Casimir bounds for Ni₆Fe₄ as a 10-site fragment of the simple cubic lattice

Sites 1, 2, 9, 10 are Fe³⁺ (s = 5/2); sites 3…8 are Ni²⁺ (s = 1). H = Σ J Sᵢ·Sⱼ over 11 bonds (model values, cm⁻¹):
J = 20 on 1–2, 9–10
J = 10 on 1–4, 2–3, 2–5, 6–9, 7–10, 8–9
J = −8 on 4–5, 5–6, 6–7
Bound E₀, the lowest of its 944,784 energies, by splitting H into solvable pieces.

Bounds, including those in the coupled state's steps, are rounded outwards (lower ones down, upper ones up). Gaps, the slack and its shares come from the printed numbers.

If H is a sum of pieces, E₀ is at least the sum of their lowest eigenvalues. S(A) sums the spins on the sites A, so S(A)² = Σ s(s+1) + 2Σ Sᵢ·Sⱼ. Two such spins of sizes a and b, coupled to c (written a ⊗ b → c), have S(A)·S(B) = [c(c+1) − a(a+1) − b(b+1)]/2. Images are under (1 10)(2 9)(3 8)(4 7)(5 6).

Minimizing each bond, E₀ ≥ −2×20×(5/2)×(5/2 + 1) − 6×10×1×(5/2 + 1) − 3×8×1×1 = −584. That would need S₂·S(1,3,5) = −8.75 − 2×3.5 = −15.75, below its minimum −13.75.

A star is a site with some of its neighbours. A linear program shares the couplings among stars:
  10 S₂·S(1,3,5) ≥ −10×(5/2)×(9/2 + 1) = −137.5; likewise S₉·S(6,8,10)
  10 S₁·S(2,4) ≥ −10×(5/2)×(7/2 + 1) = −112.5; likewise S₁₀·S(7,9)
  −8 S₄·S₅ ≥ −8×1×1 = −8; likewise S₆·S₇
  −8 S₅·S₆ ≥ −8×1×1 = −8
Pairs in several pieces get their full J: 2×10 = 20 on 1–2 (and pairs equivalent by symmetry). So E₀ ≥ −2×137.5 − 2×112.5 − 2×8 − 8 = −524. Bicliques such as S(1,5)·S(2,4) gain nothing.

S(A)², S(B)² and S(A)·S(B) commute, so mixed pieces are solvable too, bonded or not:
  7.6 S₂·S(1,3,5) + S(1,3,5)² is least at 5/2 ⊗ 9/2 → 2: 7.6×(−13.75) + 24.75 = −79.75 [2 images]
  9.2 S₁·S(2,4) + 3 S(2,4)² is least at 5/2 ⊗ 7/2 → 1: 9.2×(−11.25) + 3×15.75 = −56.25 [2 images]
  2.4 S₂·S(1,3) − S(1,3)² is least at 5/2 ⊗ 7/2 → 1: 2.4×(−11.25) − 15.75 = −42.75 [2 images]
  −6 S₄·S(2,5) + 1.2 S(2,5)² is least at 1 ⊗ 5/2 → 7/2: −6×2.5 + 1.2×8.75 = −4.5 [2 images]
  −2 S₅·S(1,4) + 0.4 S(1,4)² is least at 1 ⊗ 5/2 → 7/2: −2×2.5 + 0.4×8.75 = −1.5 [2 images]
  0.8 S₁·S₂ ≥ −0.8×(5/2)×(5/2 + 1) = −7; likewise S₉·S₁₀
  −2 S₃·S₅ ≥ −2×1×1 = −2; likewise S₆·S₈
  −8 S₅·S₆ ≥ −8×1×1 = −8
Pairs in several pieces get their full J: 9.2 + 7.6 + 2.4 + 0.8 = 20 on 1–2; 2 − 2 = 0 on 1–3, 1–5, 3–5; 9.2 + 0.8 = 10 on 1–4; 7.6 + 2.4 = 10 on 2–3, 2–5; 6 − 6 = 0 on 2–4; −2 − 6 = −8 on 4–5 (and pairs equivalent by symmetry). Subtract the squares' s(s+1) terms, 9.2×8.75 + 11.2×2 = 102.9. So E₀ ≥ −2×79.75 − 2×56.25 − 2×42.75 − 2×4.5 − 2×1.5 − 2×7 − 2×2 − 8 − 102.9 = −498.4.

Any state's mean energy bounds E₀ from above. A collinear state with 2, 4, 7, 9 down frustrates 4–5, 6–7 and gives −2×125 − 6×25 − 8 + 2×8 = −392. In a coupled state Sᵢ acts as gᵢS(A) (projection theorem), with g = 1 at first. Joining A to B adds the energy K times the product S(A)·S(B), where K = Σ J gᵢgⱼ over the bonds between them:
  Align S(1,3) to 7/2: g = 2/7 for s = 1 and 5/7 for s = 5/2.
  Align S(8,10) to 7/2: g = 2/7 for s = 1 and 5/7 for s = 5/2.
  S₇ with S(8,10), 1 ⊗ 7/2 → 5/2: product (8.75 − 2 − 15.75)/2 = −4.5, K = 10×(5/7) = 50/7, energy −225/7; g scales by (2 − 4.5)/8.75 = −2/7 and 9/7.
  S₆ with S(7,8,10), 1 ⊗ 5/2 → 7/2: product (15.75 − 2 − 8.75)/2 = 2.5, K = −8×(−2/7) = 16/7, energy 40/7; g scales by (2 + 2.5)/15.75 = 2/7 and 5/7.
  S(6,7,8,10) with S₉, 7/2 ⊗ 5/2 → 1: product (2 − 15.75 − 8.75)/2 = −11.25, K = 10×(2/7) + 10×(90/343) + 20×(225/343) = 6380/343, energy < −209.256; g scales by (15.75 − 11.25)/2 = 9/4 and −5/4.
  S(1,3) with S₄, 7/2 ⊗ 1 → 5/2: product (8.75 − 15.75 − 2)/2 = −4.5, K = 10×(5/7) = 50/7, energy −225/7; g scales by (15.75 − 4.5)/8.75 = 9/7 and −2/7.
  S(1,3,4) with S₅, 5/2 ⊗ 1 → 7/2: product (15.75 − 8.75 − 2)/2 = 2.5, K = −8×(−2/7) = 16/7, energy 40/7; g scales by (8.75 + 2.5)/15.75 = 5/7 and 2/7.
  S(1,3,4,5) with S₂, 7/2 ⊗ 5/2 → 1: product (2 − 15.75 − 8.75)/2 = −11.25, K = 20×(225/343) + 10×(90/343) + 10×(2/7) = 6380/343, energy < −209.256; g scales by (15.75 − 11.25)/2 = 9/4 and −5/4.
  S(1…5) with S(6…10), 1 ⊗ 1 → 2: product (6 − 2 − 2)/2 = 1, K = −8×(9/14)×(9/14) = −162/49, energy −162/49.
So E₀ ≤ −2×225/7 + 2×40/7 − 2×209.256 − 162/49 < −474.67, with S = 2.

method | certified E₀ | relative gap to −483.96
11 bonds | ≥ −584.00 | 21%
+ 20 stars | ≥ −524.00 | 8.3%
+ 2 bicliques | ≥ −524.00 | 8.3%
15 pieces as above | ≥ −498.40 | 3.0%
best mixed pieces found (0.8 s) | ≥ −497.84 | 2.9%
SDP, ⟨O†O⟩ ≥ 0 for O linear in the spins (25 moments, <0.1 s) | ≥ −585.00 | 21%
SDP, O quadratic (560 moments, 0.2 s) | ≥ −485.28 | 0.27%
collinear | ≤ −392.00 | 19%
coupled | ≤ −474.67 | 1.9%
matrix-product state (63 multiplets kept, S = 2, 0.8 s) | ≤ −483.96 | 0

Uncertified ⟨Sᵢ·Sⱼ⟩, averaged over images, in the matrix-product state (coupled state in brackets): −7.78 (−7.38) on 1–2, −3.26 (−3.21) on 1–4, −2.97 (−2.95) on 2–3, −2.64 (−3.21) on 2–5, −0.71 (−0.71) on 4–5, 0.84 (0.41) on 5–6. The last split's slack, −483.96 + 498.4 = 14.44, divides among its pieces by how far their means in that state (from unrounded correlations) exceed their minima:
piece | mean | minimum | share with images
7.6 S₂·S(1,3,5) + S(1,3,5)² | −78.15 | −79.75 | 22%
9.2 S₁·S(2,4) + 3 S(2,4)² | −54.82 | −56.25 | 20%
2.4 S₂·S(1,3) − S(1,3)² | −41.43 | −42.75 | 18%
−6 S₄·S(2,5) + 1.2 S(2,5)² | −3.71 | −4.5 | 11%
0.8 S₁·S₂ | −6.23 | −7 | 11%
−8 S₅·S₆ | −6.7 | −8 | 9%
−2 S₅·S(1,4) + 0.4 S(1,4)² | −1.00 | −1.5 | 7%
−2 S₃·S₅ | −1.84 | −2 | 2%